A ferromagnet with one antiferromagnetic bond on a graph of six sites and seven bonds

For spins ½, Dᵢⱼ = 1/4 − Sᵢ·Sⱼ projects a pair on its singlet. Up to which K is the polarized state, of energy 0, a ground state?
  (a) H = 3D₁₂ + 3D₁₃ + D₃₅ + 2D₄₅ + 2D₄₆ + 2D₅₆ − K·D₂₄
  (b) H = 3D₁₂ + 3D₁₃ + 3D₂₄ + 4D₄₅ + 3D₄₆ + 3D₅₆ − K·D₃₅
  (c) H = D₁₃ + 3D₂₄ + D₃₅ + 3D₄₅ + 3D₄₆ + D₅₆ − K·D₁₂
  (d) H = 3D₁₂ + 3D₁₃ + 2D₂₄ + 2D₃₅ + 3D₄₅ + 2D₅₆ − K·D₄₆

Bounds are rounded outwards (lower ones down, upper ones up).

(a) By the octopus inequality of Caputo, Liggett and Richthammer, a star of positive couplings obeys Σᵢ JᵢDₖᵢ ≥ Σ JᵢJⱼDᵢⱼ/ΣJ, summed over the pairs of its ends, just as a star of conductances equals a mesh. Remove sites 1, 3, 6 and 5 in turn:
  3D₁₂ + 3D₁₃ ≥ (3/2)D₂₃
  (3/2)D₂₃ + D₃₅ ≥ (3/5)D₂₅
  2D₄₆ + 2D₅₆ ≥ D₄₅, making 3D₄₅
  (3/5)D₂₅ + 3D₄₅ ≥ (1/2)D₂₄
So H ≥ (1/2 − K)D₂₄, whatever the number of flipped spins.

One flipped spin with amplitudes cᵢ has 2⟨ψ|Dᵢⱼ|ψ⟩ = (cᵢ − cⱼ)². Take the network's voltages, in reverse order: c₂ = 12, c₄ = 0,
  c₅ = (5c₄ + c₂)/6 = 2
  c₆ = (c₄ + c₅)/2 = 1
  c₃ = (2c₅ + 3c₂)/5 = 8
  c₁ = (c₂ + c₃)/2 = 10
Then 2⟨ψ|H|ψ⟩ = 3·2² + 3·2² + 6² + 2·2² + 2·1² + 2·1² − 12²K = 72 − 144K. The threshold is exactly K = 1/2 = 0.5.

Subtracting the mean of c leaves this unchanged, and makes the squared norm 313 − 33²/6 = 263/2. At K = 1, then, the ground-state energy is at least 1/2 − 1 = −1/2 = −0.5 and at most (72 − 144)/(2·(263/2)) = −72/263 ≤ −0.2737. Numerically (uncertified) it is −0.297.

(b) Remove sites 1, 2, 6 and 4 in turn:
  3D₁₂ + 3D₁₃ ≥ (3/2)D₂₃
  (3/2)D₂₃ + 3D₂₄ ≥ D₃₄
  3D₄₆ + 3D₅₆ ≥ (3/2)D₄₅, making (11/2)D₄₅
  D₃₄ + (11/2)D₄₅ ≥ (11/13)D₃₅
So H ≥ (11/13 − K)D₃₅.

The voltages are c₃ = 39, c₅ = 0,
  c₄ = (11c₅ + 2c₃)/13 = 6
  c₆ = (c₄ + c₅)/2 = 3
  c₂ = (2c₄ + c₃)/3 = 17
  c₁ = (c₂ + c₃)/2 = 28
Then 2⟨ψ|H|ψ⟩ = 3·11² + 3·11² + 3·11² + 4·6² + 3·3² + 3·3² − 39²K = 1287 − 1521K. The threshold is exactly K = 11/13 ≈ 0.8462.

The squared norm becomes 2639 − 93²/6 = 2395/2. At K = 1, then, the ground-state energy is at least 11/13 − 1 = −2/13 ≥ −0.1539 and at most (1287 − 1521)/(2·(2395/2)) = −234/2395 ≤ −0.0977. Numerically it is −0.099.

(c) Remove sites 3, 6, 4 and 5 in turn:
  D₁₃ + D₃₅ ≥ (1/2)D₁₅
  3D₄₆ + D₅₆ ≥ (3/4)D₄₅, making (15/4)D₄₅
  3D₂₄ + (15/4)D₄₅ ≥ (5/3)D₂₅
  (1/2)D₁₅ + (5/3)D₂₅ ≥ (5/13)D₁₂
So H ≥ (5/13 − K)D₁₂.

The voltages are c₁ = 39, c₂ = 0,
  c₅ = (3c₁ + 10c₂)/13 = 9
  c₄ = (4c₂ + 5c₅)/9 = 5
  c₆ = (3c₄ + c₅)/4 = 6
  c₃ = (c₁ + c₅)/2 = 24
Then 2⟨ψ|H|ψ⟩ = 15² + 3·5² + 15² + 3·4² + 3·1² + 3² − 39²K = 585 − 1521K. The threshold is exactly K = 5/13 ≈ 0.3846.

The squared norm becomes 2239 − 83²/6 = 6545/6. At K = 1, then, the ground-state energy is at least 5/13 − 1 = −8/13 ≥ −0.6154 and at most (585 − 1521)/(2·(6545/6)) = −2808/6545 ≤ −0.4290. Numerically it is −0.470.

(d) Remove sites 1, 2, 3 and 5 in turn:
  3D₁₂ + 3D₁₃ ≥ (3/2)D₂₃
  (3/2)D₂₃ + 2D₂₄ ≥ (6/7)D₃₄
  (6/7)D₃₄ + 2D₃₅ ≥ (3/5)D₄₅, making (18/5)D₄₅
  (18/5)D₄₅ + 2D₅₆ ≥ (9/7)D₄₆
So H ≥ (9/7 − K)D₄₆.

The voltages are c₄ = 28, c₆ = 0,
  c₅ = (9c₄ + 5c₆)/14 = 18
  c₃ = (7c₅ + 3c₄)/10 = 21
  c₂ = (4c₄ + 3c₃)/7 = 25
  c₁ = (c₂ + c₃)/2 = 23
Then 2⟨ψ|H|ψ⟩ = 3·2² + 3·2² + 2·3² + 2·3² + 3·10² + 2·18² − 28²K = 1008 − 784K. The threshold is exactly K = 9/7 ≈ 1.2857.

The squared norm becomes 2703 − 115²/6 = 2993/6. At K = 2, then, the ground-state energy is at least 9/7 − 2 = −5/7 ≥ −0.7143 and at most (1008 − 1568)/(2·(2993/6)) = −1680/2993 ≤ −0.5613. Numerically it is −0.600.